Temple and Schur bounds for V₅ as an open chain of 5

All 5 sites are V⁴⁺ (s = 1/2). H = Σ J Sᵢ·Sⱼ over 4 bonds (model values, cm⁻¹):
J = 120 on 1–2, 3–4
J = 100 on 4–5
J = 90 on 2–3
Bound E(S), the lowest energy of total spin S, and find the ground state's spin.

Bounds are rounded outwards (lower ones down, upper ones up), and the terms of Schur's sum are rounded up. Errors and differences come from the printed numbers.

With S(…) summing spins, H is H₀ = 120 S₁·S₂ + 100 S(3,5)·S₄ plus V = 90 S₂·S₃ + 20 S₃·S₄. If S(1,2), S(3,5) and S(3,4,5) have spins a, b and c, H₀ has Kambe's levels ε = 60 a(a+1) − 50 b(b+1) + 50 c(c+1) − 127.5. Piece by piece,
  20 S₃·S(2,4) ≥ −20×(1/2)×(1 + 1) = −20
  70 S₂·S₃ ≥ −70×(1/2)×(1/2 + 1) = −52.5
Pairs in several pieces get their full J: 70 + 20 = 90 on 2–3. So V ≥ −20 − 52.5 = −72.5.

By Weyl, a sector's nth level is at least its nth ε − 72.5; ρ is this bound for n = 2. Its first Kambe state has ⟨H⟩ = η ≥ E, where each bond of V adds J × projection factors × the dot product of the groups it joins. V's squared elements w to other states follow from 6j symbols, and only nonzero ones are listed. Temple gives E ≥ η − Σw/(ρ − η) if η < ρ. The Schur complement gives E ≥ L if L < ρ and Σ w/(ε − 72.5 − L) ≤ η − L.

S = 1/2, 5 multiplets: (a, b, c) = (0, 1, 1/2) at ε = −190, (0, 0, 1/2) at −90, (1, 1, 1/2) at −70, (1, 0, 1/2) at 30, …
  η = −190 + 0 + 20×(1/2)×(−1) = −200, and ρ = −162.5.
  To (0, 0, 1/2) at −90: w = 20²×3/16 = 75
  To (1, 1, 1/2) at −70: w = 90²×1/12 = 675
  To (1, 0, 1/2) at 30: w = 90²×1/16 = 506.25
  To (1, 1, 3/2) at 80: w = 90²×1/24 = 337.5
  Temple: E ≥ −200 − 1593.75/37.5 ≥ −242.5.
  Schur: L = −215.2 works, as 75/52.7 + 675/72.7 + 506.25/172.7 + 337.5/222.7 ≤ 1.43 + 9.29 + 2.94 + 1.52 = 15.18 ≤ 15.2.

S = 3/2, 4 multiplets: (a, b, c) = (1, 1, 1/2) at ε = −70, (0, 1, 3/2) at −40, (1, 0, 1/2) at 30, (1, 1, 3/2) at 80.
  η = −70 + 90×(1/2)×(2/3)×(1/2) + 20×(1/2)×(−1) = −65, and ρ = −112.5.
  To (0, 1, 3/2) at −40: w = 90²×1/48 = 168.75
  To (1, 0, 1/2) at 30: w = (90 + 3×20)²×1/48 = 468.75
  To (1, 1, 3/2) at 80: w = 90²×5/144 = 281.25
  Temple fails, as η ≥ ρ.
  Schur: L = −116.5 works, as 168.75/4 + 468.75/74 + 281.25/124 ≤ 42.19 + 6.34 + 2.27 = 50.8 ≤ 51.5.

Diagonalization certifies −211.13 ≤ E(1/2) ≤ −211.12. Errors from that upper end, relative to η − E ≈ −200 + 211.12 = 11.12, with Schur and Ritz keeping the lowest Kambe states exactly:
  Weyl: ≥ −262.5 (462%)
  Temple: ≥ −242.5 (282%)
  1 state: ≥ −215.2 (37%), ≤ −200 (100%)
  2 states: ≥ −214.1 (27%), ≤ −200.6 (95%)
  3 states: ≥ −212.3 (11%), ≤ −207.0 (37%)
  4 states: ≥ −211.37 (2.2%), ≤ −209.8 (12%)
Second-order perturbation theory, −200 − 75/100 − 675/120 − 506.25/220 − 337.5/270 ≈ −209.9, is too high by 11% of η − E.

For other spins Weyl gives E(5/2) ≥ 7.5 from (1, 1, 3/2). So S = 1/2 is lowest, by between −116.5 + 211.12 = 94.62 and −65 + 211.13 = 146.13 cm⁻¹.